# Finding the square that refutes an approximate density matrix: 2 electrons in 4 orbitals of BeGa⁺ at 2.30 Å

BeGa⁺, with its nuclei 2.30 Å apart along z. We keep 2 electrons in 4 localized RHF/def2-TZVP orbitals, and freeze the other 32. Filled in the mean field: 1 = σ(Be–Ga). Empty: 2 = px(Be), 3 = py(Be), 4 = pz(Be).

H = Σ h_pq E_pq + ½ Σ (pq|rs) (E_pq E_rs − δ_qr E_ps), where E_pq = a†_p↑ a_q↑ + a†_p↓ a_q↓. It is defined by these rounded integrals, in units of 10 millihartree, with h_pq = h_qp and (pq|rs) = (qp|rs) = (rs|pq). Any others are zero.
h11 = −98, h22 = −74, h33 = −74, h44 = −70, h14 = −4
(11|11) = 38, (11|22) = 34, (11|33) = 34, (11|44) = 34, (22|22) = 38, (22|33) = 34, (22|44) = 34, (33|33) = 38, (33|44) = 34, (44|44) = 39
(12|12) = 6, (13|13) = 6, (14|14) = 6, (23|23) = 2, (24|24) = 2, (34|34) = 2
(11|14) = 4, (22|14) = 1, (33|14) = 1, (44|14) = −2
(12|24) = −1, (13|34) = −1

Proved bounds are rounded outwards. Means, estimates and other approximate numbers below are rounded one at a time, so a list of them can miss its exact total in the last digit, and one that shows as zero may just be small.

Several common approximations to the lowest energy E of 2 electrons aren't the energy of any state, so they can fall below E. When one does, its one- and two-electron density matrices must give a negative mean to some operator that is really nonnegative. The aim is to find a simple one, a square |A|² = A†A, since the same squares are what a rigorous lower bound would need.

## A trial state

H is small enough to diagonalize numerically, so we use the ground state and its energy to choose a short trial state, allowing up to six configurations and 20 determinants in all. For an upper bound, mix these configurations, where |2000⟩ means a†_1↑ a†_1↓ acting on the vacuum, and so on:
φ1 = |2000⟩
φ2 = |0200⟩ + |0020⟩
φ3 = |0002⟩
The determinant |2000⟩ has the energy −2·98 + 38 = −158. By the Slater–Condon rules, the lower triangle of ⟨φi|H + 158|φj⟩ is
φ1: 0
φ2: 12, 100
φ3: 6, 4, 57
Take ψ = 50 φ1 − 6 φ2 − 5 φ3. Then ⟨ψ|H + 158|ψ⟩ = −4935 and ⟨ψ|ψ⟩ = 2597, so E ≤ −158 − 4935/2597 ≤ −159.90.

## Three approximations

For each excited configuration φk, let v be its matrix element with φ1, d its diagonal element in the matrix above, and s = ⟨φk|φk⟩. Second-order (Epstein–Nesbet) perturbation theory gives it the amplitude −v/d and lowers the energy by v²/d. Treating the excitations as independent solves each 2 × 2 problem with φ1 exactly, which lowers the energy by √((d/2s)² + v²/s) − d/2s. The coupled electron pair approximation CEPA(0) keeps the couplings between the excitations, and solves Σ_l K_kl t_l = −v_k, with K the excited configurations' block of the matrix above. Each excitation then lowers the energy by −v t. We confine all three methods to these configurations, which we picked from the single and double excitations of φ1 in the ground state.

| configuration | v | d | s | second order | independent | CEPA(0) t | −v t |
| --- | --- | --- | --- | --- | --- | --- | --- |
| φ2 | 12 | 100 | 2 | 1.440 | 1.401 | −0.1161 | 1.393 |
| φ3 | 6 | 57 | 1 | 0.632 | 0.625 | −0.0971 | 0.583 |

The energies are about −160.07 from second-order perturbation theory, −160.03 from independent excitations and −159.98 from CEPA(0). Diagonalizing gives E ≈ −159.95 (computed, not proved), so all three are too low. Consider independent excitations.

## Its density matrices

For u = φ1 + t φk, and E₁ the energy of φ1, ⟨u|H − E₁|u⟩ is 2tv + t²d. Dividing by ⟨u|u⟩ and minimizing solves the 2 × 2 problem. So the method's energy is Σ w ⟨u|H|u⟩ for these unnormalized vectors u and weights w, with the amplitudes rounded:
u1 = φ1 − 0.117 φ2, with w = 1/1.027378
u2 = φ1 − 0.104 φ3, with w = 1/1.010816
u3 = φ1, with w = −1
The last weight makes Σ w ⟨u|u⟩ = 1. With these rounded amplitudes, taking the means of all one- and two-electron operators by the same rule gives the energy −160.03 and the occupations (1.925, 0.027, 0.027, 0.021), after rounding. Only φ1 has a negative weight. So a square can be negative only if it is smaller on the other vectors, taken together, than on φ1, for their lengths.

## The search

Let P_pp = a_p↓ a_p↑ and P_pq = a_q↓ a_p↑ + a_p↓ a_q↑ remove singlet pairs, let R_pq = (√2 a_q↑ a_p↑, a_q↓ a_p↑ + a_q↑ a_p↓, √2 a_q↓ a_p↓) remove a triplet pair, and let S_pq = ½ a_p† σ a_q, with σ the Pauli matrices. Write P12 for P_pq with p = 1 and q = 2, and so on, and sum a vector's square over its components. Squares of the P and R make up the D condition, those of their adjoints the Q condition, and those of the E and S the G condition. In each of the six types P, R, P†, R†, E and S, start from an operator A that annihilates φ1, and an operator B that takes φ1, or another configuration, to the same place as A takes an excited configuration. The mean of |A + cB|² is least at c = −⟨A†B⟩/⟨B†B⟩, where it is ⟨A†A⟩ − ⟨A†B⟩²/⟨B†B⟩. To find such pairs, compute these means for every A that annihilates φ1 and every B of its type that doesn't, apart from the E_pp and S_pp.

Of the twelve pairs with |⟨A†B⟩| > 0.02 and ⟨B†B⟩ > 0.1, the table has the eight with the largest ⟨A†B⟩²/⟨B†B⟩, taking at most two of each type.

| A | B | ⟨A†A⟩ | ⟨A†B⟩ | ⟨B†B⟩ | least mean |
| --- | --- | --- | --- | --- | --- |
| P22 | P11 | 0.013324 | −0.113882 | 0.962651 | −0.0001 |
| P33 | P11 | 0.013324 | −0.113882 | 0.962651 | −0.0001 |
| P11† | P22† | 0.0373 | −0.1139 | 0.9867 | 0.0242 |
| P11† | P33† | 0.0373 | −0.1139 | 0.9867 | 0.0242 |
| E12 | E21 | 0.02665 | −0.22776 | 1.92530 | −0.0003 |
| E13 | E31 | 0.02665 | −0.22776 | 1.92530 | −0.0003 |
| S12 | S21 | 0.0200 | 0.1708 | 1.4440 | −0.0002 |
| S13 | S31 | 0.0200 | 0.1708 | 1.4440 | −0.0002 |

An operator can take part in several excitations, and then it needs a partner for each. So in each type, take up to ten operators from the leading pairs, and try every set of two to four of them that has an A and a B and is connected by means above 0.02 in size. The best set is the one whose matrix of means ⟨X†Y⟩ has the lowest eigenvalue, after a penalty for each extra operator. Of the 20 sets tried, here is the best in each type, unless it has only two operators, with the lower triangle of its matrix of means.

For removing a singlet pair:
P22: 0.0133
P33: 0.0133, 0.0133
P44: 0.0000, 0.0000, 0.0107
P11: −0.1139, −0.1139, −0.1029, 0.9627
Before rounding, its lowest eigenvalue is about −0.0169.

For adding a singlet pair:
P11†: 0.0373
P22†: −0.1139, 0.9867
P33†: −0.1139, 0.0133, 0.9867
P44†: −0.1029, 0.0000, 0.0000, 0.9893
Before rounding, its lowest eigenvalue is about 0.0007.

## A negative square

Among the best sets of each type, the most negative eigenvalue is about −0.0169, and comes from removing a singlet pair. Rounding its eigenvector gives the square
|0.7 P22 + 0.7 P33 + P44 + 0.27 P11|²
Its matrix elements ⟨u|·|u⟩ in u1, u2 and u3 are about 0.01128, 0.02756 and 0.07290. With their weights these add up to about −0.03466, and exact arithmetic confirms that the sum is negative. In ψ, which is a real state, the same square has the mean 0.00000.

## Result

So it is proved that no state, pure or mixed, has these density matrices: they break the D condition. The lowest eigenvalues of the whole D, Q and G matrices, in these operators, are about −0.0169, 0.0007 and −0.0006. Imposing all three conditions and minimizing gives a lower bound of about −159.95 (computed, not proved), which rules out the approximate energy too, by 0.08.

# The same method for three empty orbitals and one lone pair of BeGa⁺ at 4.55 Å

BeGa⁺, with its nuclei 4.55 Å apart along z. We keep 2 electrons in 4 localized RHF/def2-TZVP orbitals, and freeze the other 32. Filled in the mean field: 1 = s(Be). Empty: 2 = px(Be), 3 = py(Be), 4 = pz(Be).

H = Σ h_pq E_pq + ½ Σ (pq|rs) (E_pq E_rs − δ_qr E_ps), where E_pq = a†_p↑ a_q↑ + a†_p↓ a_q↓. It is defined by these rounded integrals, in units of 10 millihartree, with h_pq = h_qp and (pq|rs) = (qp|rs) = (rs|pq). Any others are zero.
h11 = −77, h22 = −63, h33 = −63, h44 = −63, h14 = −1
(11|11) = 34, (11|22) = 34, (11|33) = 34, (11|44) = 34, (22|22) = 37, (22|33) = 33, (22|44) = 33, (33|33) = 37, (33|44) = 33, (44|44) = 37
(12|12) = 7, (13|13) = 7, (14|14) = 7, (23|23) = 2, (24|24) = 2, (34|34) = 2
(11|14) = 1, (44|14) = −1

Several common approximations to the lowest energy E of 2 electrons aren't the energy of any state, so they can fall below E.

## A trial state

H is small enough to diagonalize numerically, so we use the ground state and its energy to choose a short trial state, allowing up to six configurations and 20 determinants in all. For an upper bound, mix these configurations, where |2000⟩ means a†_1↑ a†_1↓ acting on the vacuum, and so on:
φ1 = |2000⟩
φ2 = |0200⟩ + |0020⟩
φ3 = |0002⟩
The determinant |2000⟩ has the energy −2·77 + 34 = −120. By the Slater–Condon rules, the lower triangle of ⟨φi|H + 120|φj⟩ is
φ1: 0
φ2: 14, 66
φ3: 7, 4, 31
Take ψ = 50 φ1 − 9 φ2 − 9 φ3. Then ⟨ψ|H + 120|ψ⟩ = −10395 and ⟨ψ|ψ⟩ = 2743, so E ≤ −120 − 10395/2743 ≤ −123.78.

## Three approximations

| configuration | v | d | s | second order | independent | CEPA(0) t | −v t |
| --- | --- | --- | --- | --- | --- | --- | --- |
| φ2 | 14 | 66 | 2 | 2.97 | 2.74 | −0.200 | 2.80 |
| φ3 | 7 | 31 | 1 | 1.58 | 1.51 | −0.200 | 1.40 |

The energies are about −124.55 from second-order perturbation theory, −124.25 from independent excitations and −124.20 from CEPA(0). Diagonalizing gives E ≈ −123.80 (computed, not proved), so all three are too low. Consider CEPA(0).

## Its density matrices

The linear equations make ⟨u|H − E₁|u⟩ stationary, for u = φ1 + Σ t φ and E₁ the energy of φ1, and its value is then Σ v t. So the method's energy is Σ w ⟨u|H|u⟩ for these unnormalized vectors u and weights w, with the amplitudes rounded:
u1 = φ1 − 0.2 φ2 − 0.2 φ3, with w = 1
u2 = φ1, with w = −0.12
With these rounded amplitudes, taking the means of all one- and two-electron operators by the same rule gives the energy −124.20 and the occupations (1.760, 0.080, 0.080, 0.080), after rounding. Only φ1 has a negative weight. So a square can be negative only if it is smaller on u1 than on φ1, for their lengths.

## The search

Of the twelve pairs with |⟨A†B⟩| > 0.02 and ⟨B†B⟩ > 0.1, the table has the eight with the largest ⟨A†B⟩²/⟨B†B⟩, taking at most two of each type.

| A | B | ⟨A†A⟩ | ⟨A†B⟩ | ⟨B†B⟩ | least mean |
| --- | --- | --- | --- | --- | --- |
| P22 | P11 | 0.0400 | −0.2000 | 0.8800 | −0.0055 |
| P33 | P11 | 0.0400 | −0.2000 | 0.8800 | −0.0055 |
| P11† | P22† | 0.1200 | −0.2000 | 0.9600 | 0.0783 |
| P11† | P33† | 0.1200 | −0.2000 | 0.9600 | 0.0783 |
| E12 | E21 | 0.0800 | −0.4000 | 1.7600 | −0.0109 |
| E13 | E31 | 0.0800 | −0.4000 | 1.7600 | −0.0109 |
| S12 | S21 | 0.0600 | 0.3000 | 1.3200 | −0.0082 |
| S13 | S31 | 0.0600 | 0.3000 | 1.3200 | −0.0082 |

Of the 20 sets tried, here is the best in each type, unless it has only two operators, with the lower triangle of its matrix of means.

For removing a singlet pair:
P22: 0.0400
P33: 0.0400, 0.0400
P44: 0.0400, 0.0400, 0.0400
P11: −0.2000, −0.2000, −0.2000, 0.8800
Before rounding, its lowest eigenvalue is about −0.0142.

For adding a singlet pair:
P11†: 0.1200
P22†: −0.2000, 0.9600
P33†: −0.2000, 0.0400, 0.9600
P44†: −0.2000, 0.0400, 0.0400, 0.9600
Before rounding, its lowest eigenvalue is about 0.0042.

## A negative square

Among the best sets of each type, the most negative eigenvalue is about −0.0142, and comes from removing a singlet pair. Rounding its eigenvector gives the square
|P22 + P33 + P44 + 0.67 P11|²
Its matrix elements ⟨u|·|u⟩ in u1 and u2 are about 0.00490 and 0.44890. With their weights these add up to about −0.04897, and exact arithmetic confirms that the sum is negative. In ψ, which is a real state, the same square has the mean 0.01540.

## Result

So it is proved that no state, pure or mixed, has these density matrices: they break the D condition. The lowest eigenvalues of the whole D, Q and G matrices, in these operators, are about −0.0142, 0.0042 and −0.0104. Imposing all three conditions and minimizing gives a lower bound of about −123.80 (computed, not proved), which rules out the approximate energy too, by 0.40.

# The same method for 5 electrons in 4 orbitals of NO at 1.16 Å

NO, with its nuclei 1.16 Å apart along z. We keep 5 electrons in 4 localized ROHF/cc-pVDZ orbitals of the doublet, and freeze the other 10. Filled in the mean field: 1 = πx(N–O), 2 = πy(N–O). Half filled: 3 = πx*(N–O). Empty: 4 = πy*(N–O).

H = Σ h_pq E_pq + ½ Σ (pq|rs) (E_pq E_rs − δ_qr E_ps), where E_pq = a†_p↑ a_q↑ + a†_p↓ a_q↓. It is defined by these rounded integrals, in units of 10 millihartree, with h_pq = h_qp and (pq|rs) = (qp|rs) = (rs|pq). Any others are zero.
h11 = −292, h22 = −288, h33 = −233, h44 = −242, h13 = 15, h24 = 19
(11|11) = 65, (11|22) = 58, (11|33) = 53, (11|44) = 53, (22|22) = 61, (22|33) = 50, (22|44) = 57, (33|33) = 60, (33|44) = 56, (44|44) = 63
(12|12) = 3, (13|13) = 15, (14|14) = 2, (23|23) = 1, (24|24) = 17, (34|34) = 2
(11|13) = −10, (11|24) = −9, (22|13) = −6, (22|24) = −7, (33|13) = 6, (33|24) = 5, (44|13) = 2, (44|24) = 3
(12|14) = −1, (12|34) = 2, (13|24) = 13, (14|23) = 1, (23|34) = 1

Several common approximations to the lowest energy E of 5 electrons aren't the energy of any state, so they can fall below E.

## A trial state

H is small enough to diagonalize numerically, so we use the ground state and its energy to choose a short trial state, allowing up to six configurations and 20 determinants in all. For an upper bound, mix these configurations, where |22↑0⟩ means a†_1↑ a†_1↓ a†_2↑ a†_2↓ a†_3↑ acting on the vacuum, and so on:
φ1 = |22↑0⟩
φ2 = |20↑2⟩
φ3 = |↑↑2↓⟩ − |↑↓2↑⟩
φ4 = |↑220⟩
φ5 = |2↑↓↑⟩ − |2↓↑↑⟩
φ6 = |02↑2⟩
The determinant |22↑0⟩ has the energy −2·292 − 2·288 − 233 + 65 + 61 + 4·58 + 2·53 + 2·50 − 2·3 − 15 − 1 = −851. By the Slater–Condon rules, the lower triangle of ⟨φi|H + 851|φj⟩ is
φ1: 0
φ2: 17, 87
φ3: −25, −24, 211
φ4: 1, 0, 25, 40
φ5: 2, −11, 7, 15, 63
φ6: 2, 3, 3, 0, −1, 85
Take ψ = 50 φ1 − 8 φ2 + 5 φ3 − 3 φ4 − 2 φ5 − φ6. Then ⟨ψ|H + 851|ψ⟩ = −14588 and ⟨ψ|ψ⟩ = 2632, so E ≤ −851 − 14588/2632 ≤ −856.54.

## Three approximations

| configuration | v | d | s | second order | independent | CEPA(0) t | −v t |
| --- | --- | --- | --- | --- | --- | --- | --- |
| φ2 | 17 | 87 | 1 | 3.322 | 3.204 | −0.1716 | 2.917 |
| φ3 | −25 | 211 | 2 | 2.962 | 2.883 | 0.1097 | 2.743 |
| φ4 | 1 | 40 | 1 | 0.025 | 0.025 | −0.072 | 0.072 |
| φ5 | 2 | 63 | 2 | 0.063 | 0.063 | −0.057 | 0.114 |
| φ6 | 2 | 85 | 1 | 0.047 | 0.047 | −0.022 | 0.044 |

The energies are about −857.42 from second-order perturbation theory, −857.22 from independent excitations and −856.89 from CEPA(0). Diagonalizing gives E ≈ −856.81 (computed, not proved), so all three are too low. Consider CEPA(0).

## Its density matrices

The linear equations make ⟨u|H − E₁|u⟩ stationary, for u = φ1 + Σ t φ and E₁ the energy of φ1, and its value is then Σ v t. So the method's energy is Σ w ⟨u|H|u⟩ for these unnormalized vectors u and weights w, with the amplitudes rounded:
u1 = φ1 − 0.172 φ2 + 0.11 φ3 − 0.072 φ4 − 0.057 φ5 − 0.022 φ6, with w = 1
u2 = φ1, with w = −0.06595
With these rounded amplitudes, taking the means of all one- and two-electron operators by the same rule gives the energy −856.89 and the occupations (1.970, 1.910, 1.029, 0.091), after rounding. Only φ1 has a negative weight. So a square can be negative only if it is smaller on u1 than on φ1, for their lengths.

## The search

Of the 38 pairs with |⟨A†B⟩| > 0.02 and ⟨B†B⟩ > 0.1, the table has the eight with the largest ⟨A†B⟩²/⟨B†B⟩, taking at most two of each type.

| A | B | ⟨A†A⟩ | ⟨A†B⟩ | ⟨B†B⟩ | least mean |
| --- | --- | --- | --- | --- | --- |
| P44 | P22 | 0.0301 | −0.1720 | 0.9397 | −0.0014 |
| R34 | R12 | 0.1726 | −0.3300 | 5.6756 | 0.1534 |
| P22† | P44† | 0.0296 | −0.1720 | 0.9392 | −0.0019 |
| P23† | P34† | 0.0426 | −0.1238 | 0.9373 | 0.0262 |
| R12† | R34† | 0.0363 | −0.3300 | 2.8119 | −0.0024 |
| E24 | E31 | 0.1108 | −0.2200 | 0.9701 | 0.0609 |
| E24 | E42 | 0.1108 | −0.3440 | 1.9301 | 0.0495 |
| S24 | S42 | 0.0468 | 0.2580 | 1.4113 | −0.0004 |

Of the 92 sets tried, here is the best in each type, unless it has only two operators, with the lower triangle of its matrix of means.

For removing a singlet pair:
P44: 0.0301
P11: −0.0220, 0.9701
P22: −0.1720, 0.0038, 0.9397
Before rounding, its lowest eigenvalue is about −0.0018.

For moving an electron:
E14: 0.0131
E34: −0.0063, 0.0333
E32: 0.1100, −0.0766, 0.9475
E41: −0.0440, −0.0016, −0.0024, 1.8919
Before rounding, its lowest eigenvalue is about −0.0009.

For moving an electron with a spin matrix:
S14: 0.0098
S32: 0.0825, 0.7009
S41: 0.0330, 0.0018, 1.4189
Before rounding, its lowest eigenvalue is about −0.0007.

## A negative square

Among the best sets of each type, the most negative eigenvalue is about −0.0024, and comes from adding a triplet pair. Rounding its eigenvector gives the square
|R12† + 0.12 R34†|²
Its matrix elements ⟨u|·|u⟩ in u1 and u2 are about 0.00044 and 0.04320. With their weights these add up to about −0.00241, and exact arithmetic confirms that the sum is negative. In ψ, which is a real state, the same square has the mean 0.00121.

## Result

So it is proved that no state, pure or mixed, has these density matrices: they break the Q condition. The lowest eigenvalues of the whole D, Q and G matrices, in these operators, are about −0.0019, −0.0032 and −0.0027. Imposing all three conditions and minimizing gives a lower bound of about −857.57 (computed, not proved), which is 0.68 below the approximate energy. So these squares rule out the method's density matrices, but this bound doesn't rule out its energy.

# The same method for the π electrons of the molecule CNN=O with its C–N2 bond stretched to 2.90 Å

The molecule CH₄N₂O (SMILES CNN=O, with its heavy atoms numbered from the left), with its C–N2 bond stretched from 1.43 to 2.90 Å. Bond lengths in Å: N2–N3 1.30; N3–O 1.23. We keep 4 electrons in 3 delocalized RHF/cc-pVDZ orbitals, named by their main parts, and freeze the other 28. Filled in the mean field: 1 = p(N2) + p(N3) + p(O), 2 = p(N2) − p(O). Empty: 3 = p(N2) − p(N3) + p(O).

H = Σ h_pq E_pq + ½ Σ (pq|rs) (E_pq E_rs − δ_qr E_ps), where E_pq = a†_p↑ a_q↑ + a†_p↓ a_q↓. It is defined by these rounded integrals, in units of 5 millihartree, with h_pq = h_qp and (pq|rs) = (qp|rs) = (rs|pq). Any others are zero.
h11 = −348, h22 = −305, h33 = −269, h12 = 5, h13 = 7, h23 = 5
(11|11) = 95, (11|22) = 85, (11|33) = 99, (22|22) = 95, (22|33) = 84, (33|33) = 112
(12|12) = 29, (13|13) = 25, (23|23) = 21
(11|12) = −7, (11|13) = −6, (11|23) = −6, (22|12) = 2, (22|13) = 11, (22|23) = 2, (33|12) = −5, (33|13) = −16, (33|23) = −4
(12|13) = −4, (12|23) = 23, (13|23) = −3

Several common approximations to the lowest energy E of 4 electrons aren't the energy of any state, so they can fall below E.

## A trial state

H is small enough to diagonalize numerically, so we use the ground state and its energy to choose a short trial state, allowing up to six configurations and 20 determinants in all. For an upper bound, mix these configurations, where |↑2↓⟩ means a†_1↑ a†_2↑ a†_2↓ a†_3↓ acting on the vacuum, and so on:
φ1 = |220⟩
φ2 = |022⟩
φ3 = |202⟩
φ4 = |↑2↓⟩ − |↓2↑⟩
φ5 = |↑↓2⟩ − |↓↑2⟩
The determinant |220⟩ has the energy −2·348 − 2·305 + 95 + 95 + 4·85 − 2·29 = −834. By the Slater–Condon rules, the lower triangle of ⟨φi|H + 834|φj⟩ is
φ1: 0
φ2: 25, 187
φ3: 21, 29, 153
φ4: 0, −20, −46, 228
φ5: 6, 0, −18, −10, 378
Take ψ = 50 φ1 − 6 φ2 − 6 φ3 − 2 φ4 − φ5. Then ⟨ψ|H + 834|ψ⟩ = −14422 and ⟨ψ|ψ⟩ = 2582, so E ≤ −834 − 14422/2582 ≤ −839.58.

## Three approximations

| configuration | v | d | s | second order | independent | CEPA(0) t | −v t |
| --- | --- | --- | --- | --- | --- | --- | --- |
| φ2 | 25 | 187 | 1 | 3.34 | 3.28 | −0.1177 | 2.94 |
| φ3 | 21 | 153 | 1 | 2.88 | 2.83 | −0.129 | 2.71 |
| φ4 | 0 | 228 | 2 | 0.00 | 0.00 | −0.037 | 0.00 |
| φ5 | 6 | 378 | 2 | 0.10 | 0.10 | −0.023 | 0.14 |

The energies are about −840.32 from second-order perturbation theory, −840.21 from independent excitations and −839.79 from CEPA(0). Diagonalizing gives E ≈ −839.68 (computed, not proved), so all three are too low. Consider independent excitations.

## Its density matrices

For u = φ1 + t φk, and E₁ the energy of φ1, ⟨u|H − E₁|u⟩ is 2tv + t²d. Dividing by ⟨u|u⟩ and minimizing solves the 2 × 2 problem. So the method's energy is Σ w ⟨u|H|u⟩ for these unnormalized vectors u and weights w, with the amplitudes rounded:
u1 = φ1 − 0.131 φ2, with w = 1/1.017161
u2 = φ1 − 0.135 φ3, with w = 1/1.018225
u3 = φ1 − 0.016 φ5, with w = 1/1.000512
u4 = φ1, with w = −2
With these rounded amplitudes, taking the means of all one- and two-electron operators by the same rule gives the energy −840.21 and the occupations (1.966, 1.964, 0.071), after rounding. Only φ1 has a negative weight. So a square can be negative only if it is smaller on the other vectors, taken together, than on φ1, for their lengths.

## The search

Of the 14 pairs with |⟨A†B⟩| > 0.02 and ⟨B†B⟩ > 0.1, the table has the eight with the largest ⟨A†B⟩²/⟨B†B⟩, taking at most two of each type.

| A | B | ⟨A†A⟩ | ⟨A†B⟩ | ⟨B†B⟩ | least mean |
| --- | --- | --- | --- | --- | --- |
| P33 | P11 | 0.0353 | −0.1288 | 0.9826 | 0.0184 |
| P33 | P22 | 0.0353 | −0.1326 | 0.9816 | 0.0174 |
| P11† | P33† | 0.0169 | −0.1288 | 0.9647 | −0.0003 |
| P22† | P33† | 0.0179 | −0.1326 | 0.9647 | −0.0003 |
| E13 | E31 | 0.0343 | −0.2576 | 1.9294 | −0.0001 |
| E23 | E32 | 0.03631 | −0.26517 | 1.92944 | −0.0001 |
| S13 | S31 | 0.0257 | 0.1932 | 1.4471 | −0.0001 |
| S23 | S32 | 0.0272 | 0.1989 | 1.4471 | −0.0001 |

Of the 32 sets tried, here is the best in each type, unless it has only two operators, with the lower triangle of its matrix of means.

For removing a singlet pair:
P33: 0.0353
P11: −0.1288, 0.9826
P22: −0.1326, 0.0000, 0.9816
P12: 0.0320, 0.0000, 0.0000, 1.9305
Before rounding, its lowest eigenvalue is about 0.0000.

For adding a singlet pair:
P11†: 0.0169
P22†: 0.0000, 0.0179
P33†: −0.1288, −0.1326, 0.9647
Before rounding, its lowest eigenvalue is about −0.0174.

For moving an electron:
E13: 0.0343
E23: 0.0000, 0.0363
E31: −0.2576, 0.0320, 1.9294
E32: 0.0320, −0.2652, 0.0000, 1.9294
Before rounding, its lowest eigenvalue is about −0.0091.

For moving an electron with a spin matrix:
S13: 0.0257
S23: 0.0000, 0.0272
S31: 0.1932, −0.0240, 1.4471
S32: −0.0240, 0.1989, 0.0000, 1.4471
Before rounding, its lowest eigenvalue is about −0.0068.

## A negative square

Among the best sets of each type, the most negative eigenvalue is about −0.0174, and comes from adding a singlet pair. Rounding its eigenvector gives the square
|P11† + P22† + 0.27 P33†|²
Its matrix elements ⟨u|·|u⟩ in u1, u2, u3 and u4 are about 0.01932, 0.01823, 0.07290 and 0.07290. With their weights these add up to about −0.03604, and exact arithmetic confirms that the sum is negative. In ψ, which is a real state, the same square has the mean 0.00087.

## Result

So it is proved that no state, pure or mixed, has these density matrices: they break the Q condition. The lowest eigenvalues of the whole D, Q and G matrices, in these operators, are about 0.0000, −0.0192 and −0.0091. Imposing all three conditions and minimizing gives a lower bound of about −839.68 (computed, not proved), which rules out the approximate energy too, by 0.53.

# The same method for 7 electrons in 6 orbitals of the aminomethyl radical with the three bonds at N each 8° out of plane

The aminomethyl radical (CH₄N, SMILES [CH2]N), with the three bonds at N each 8° out of plane. Bond lengths in Å: C–N 1.39; N–H5, N–H6 1.01. We keep 7 electrons in 6 localized ROHF/6-31G orbitals of the doublet, and freeze the other 10. Filled in the mean field: 1 = σ(N–H5), 2 = σ(N–H6), 3 = π(C–N). Half filled: 4 = π*(C–N). Empty: 5 = σ*(N–H5), 6 = σ*(N–H6). Only the repulsion integrals that round to at least 30 millihartree in size are kept, and the mean field of the others is included in h.

H = Σ h_pq E_pq + ½ Σ (pq|rs) (E_pq E_rs − δ_qr E_ps), where E_pq = a†_p↑ a_q↑ + a†_p↓ a_q↓. It is defined by these rounded integrals, in units of 10 millihartree, with h_pq = h_qp and (pq|rs) = (qp|rs) = (rs|pq). Any others are zero.
h11 = −382, h22 = −382, h33 = −336, h44 = −222, h55 = −272, h66 = −272, h12 = −16, h13 = 3, h15 = −59, h16 = −6, h23 = 3, h25 = −6, h26 = −59, h34 = 42, h56 = −7
(11|11) = 76, (11|22) = 48, (11|33) = 52, (11|44) = 31, (11|55) = 68, (11|66) = 45, (22|22) = 76, (22|33) = 52, (22|44) = 31, (22|55) = 45, (22|66) = 68, (33|33) = 58, (33|44) = 38, (33|55) = 48, (33|66) = 48, (44|44) = 52, (44|55) = 29, (44|66) = 29, (55|55) = 67, (55|66) = 43, (66|66) = 67
(13|13) = 4, (15|15) = 17, (23|23) = 4, (26|26) = 17, (34|34) = 8
(11|15) = 5, (11|25) = 3, (11|26) = 12, (11|34) = −10, (22|15) = 12, (22|16) = 3, (22|26) = 5, (22|34) = −10, (33|15) = 12, (33|26) = 12, (33|34) = −9, (44|15) = 5, (44|26) = 5, (44|34) = 7, (55|26) = 12, (55|34) = −9, (66|15) = 12, (66|34) = −9
(15|26) = 6, (15|34) = −4, (26|34) = −4

Several common approximations to the lowest energy E of 7 electrons aren't the energy of any state, so they can fall below E.

## A trial state

H is small enough to diagonalize numerically, so we use the ground state and its energy to choose a short trial state, allowing up to six configurations and 20 determinants in all. For an upper bound, mix these configurations, where |2↑↑20↓⟩ means a†_1↑ a†_1↓ a†_2↑ a†_3↑ a†_4↑ a†_4↓ a†_6↓ acting on the vacuum, and so on:
φ1 = |222↑00⟩
φ2 = |202↑02⟩ + |022↑20⟩
φ3 = |↑↑2↑↓↓⟩ − |↑↓2↑↓↑⟩ − |↓↑2↑↑↓⟩ + |↓↓2↑↑↑⟩
φ4 = |2↑↑20↓⟩ − |2↓↑20↑⟩ + |↑2↑2↓0⟩ − |↓2↑2↑0⟩
φ5 = |↑↓2↑20⟩ − |↓↑2↑20⟩ + |↑↓2↑02⟩ − |↓↑2↑02⟩
φ6 = |22↑200⟩
The determinant |222↑00⟩ has the energy −2·382 − 2·382 − 2·336 − 222 + 76 + 76 + 58 + 4·48 + 4·52 + 2·31 + 4·52 + 2·31 + 2·38 − 2·4 − 2·4 − 8 = −1428. By the Slater–Condon rules, the lower triangle of ⟨φi|H + 1428|φj⟩ is
φ1: 0
φ2: 34, 374
φ3: −24, −48, 860
φ4: −16, −16, 32, 604
φ5: 0, −64, −28, 0, 752
φ6: 0, 0, 0, 32, 0, 32
Take ψ = 200 φ1 − 17 φ2 + 4 φ3 + 5 φ4 − φ5 − 4 φ6. Then ⟨ψ|H + 1428|ψ⟩ = −156094 and ⟨ψ|ψ⟩ = 40762, so E ≤ −1428 − 156094/40762 ≤ −1431.82.

## Three approximations

| configuration | v | d | s | second order | independent | CEPA(0) t | −v t |
| --- | --- | --- | --- | --- | --- | --- | --- |
| φ2 | 34 | 374 | 2 | 3.09 | 3.04 | −0.0882 | 3.00 |
| φ3 | −24 | 860 | 4 | 0.67 | 0.67 | 0.02186 | 0.52 |
| φ4 | −16 | 604 | 4 | 0.42 | 0.42 | 0.0243 | 0.39 |
| φ5 | 0 | 752 | 4 | 0.00 | 0.00 | −0.007 | 0.00 |
| φ6 | 0 | 32 | 1 | 0.00 | 0.00 | −0.024 | 0.00 |

The energies are about −1432.18 from second-order perturbation theory, −1432.13 from independent excitations and −1431.91 from CEPA(0). Diagonalizing gives E ≈ −1431.90 (computed, not proved), so all three are too low. Consider independent excitations.

## Its density matrices

For u = φ1 + t φk, and E₁ the energy of φ1, ⟨u|H − E₁|u⟩ is 2tv + t²d. Dividing by ⟨u|u⟩ and minimizing solves the 2 × 2 problem. So the method's energy is Σ w ⟨u|H|u⟩ for these unnormalized vectors u and weights w, with the amplitudes rounded:
u1 = φ1 − 0.089 φ2, with w = 1/1.015842
u2 = φ1 + 0.028 φ3, with w = 1/1.003136
u3 = φ1 + 0.026 φ4, with w = 1/1.002704
u4 = φ1, with w = −2
With these rounded amplitudes, taking the means of all one- and two-electron operators by the same rule gives the energy −1432.13 and the occupations (1.980, 1.980, 1.997, 1.003, 0.020, 0.020), after rounding. Only φ1 has a negative weight. So a square can be negative only if it is smaller on the other vectors, taken together, than on φ1, for their lengths.

## The search

Of the 34 pairs with |⟨A†B⟩| > 0.02 and ⟨B†B⟩ > 0.1, the table has the eight with the largest ⟨A†B⟩²/⟨B†B⟩, taking at most two of each type.

| A | B | ⟨A†A⟩ | ⟨A†B⟩ | ⟨B†B⟩ | least mean |
| --- | --- | --- | --- | --- | --- |
| P55 | P11 | 0.0078 | −0.0876 | 0.9877 | 0.0000 |
| P66 | P22 | 0.0078 | −0.0876 | 0.9877 | 0.0000 |
| P11† | P55† | 0.0078 | −0.0876 | 0.9877 | 0.0000 |
| P22† | P66† | 0.0078 | −0.0876 | 0.9877 | 0.0000 |
| E15 | E51 | 0.02454 | −0.17522 | 1.98441 | 0.0091 |
| E26 | E62 | 0.02454 | −0.17522 | 1.98441 | 0.0091 |
| S15 | S51 | 0.0117 | 0.1314 | 1.4816 | 0.0000 |
| S26 | S62 | 0.0117 | 0.1314 | 1.4816 | 0.0000 |

Of the 57 sets tried, here is the best in each type, unless it has only two operators, with the lower triangle of its matrix of means.

For moving an electron:
E15: 0.0245
E26: 0.0027, 0.0245
E51: −0.1752, −0.1116, 1.9844
E62: −0.1116, −0.1752, 0.0027, 1.9844
Before rounding, its lowest eigenvalue is about −0.0139.

## A negative square

Among the best sets of each type, the most negative eigenvalue is about −0.0139, and comes from moving an electron. Rounding its eigenvector gives the square
|E15 + E26 + 0.14 E51 + 0.14 E62|²
Its matrix elements ⟨u|·|u⟩ in u1, u2, u3 and u4 are about 0.01103, 0.02847, 0.08953 and 0.07840. With their weights these add up to about −0.02827, and exact arithmetic confirms that the sum is negative. In ψ, which is a real state, the same square has the mean 0.01232.

## Result

So it is proved that no state, pure or mixed, has these density matrices: they break the G condition. The lowest eigenvalues of the whole D, Q and G matrices, in these operators, are about −0.0001, −0.0001 and −0.0236. Imposing all three conditions and minimizing gives a lower bound of about −1431.95 (computed, not proved), which rules out the approximate energy too, by 0.18.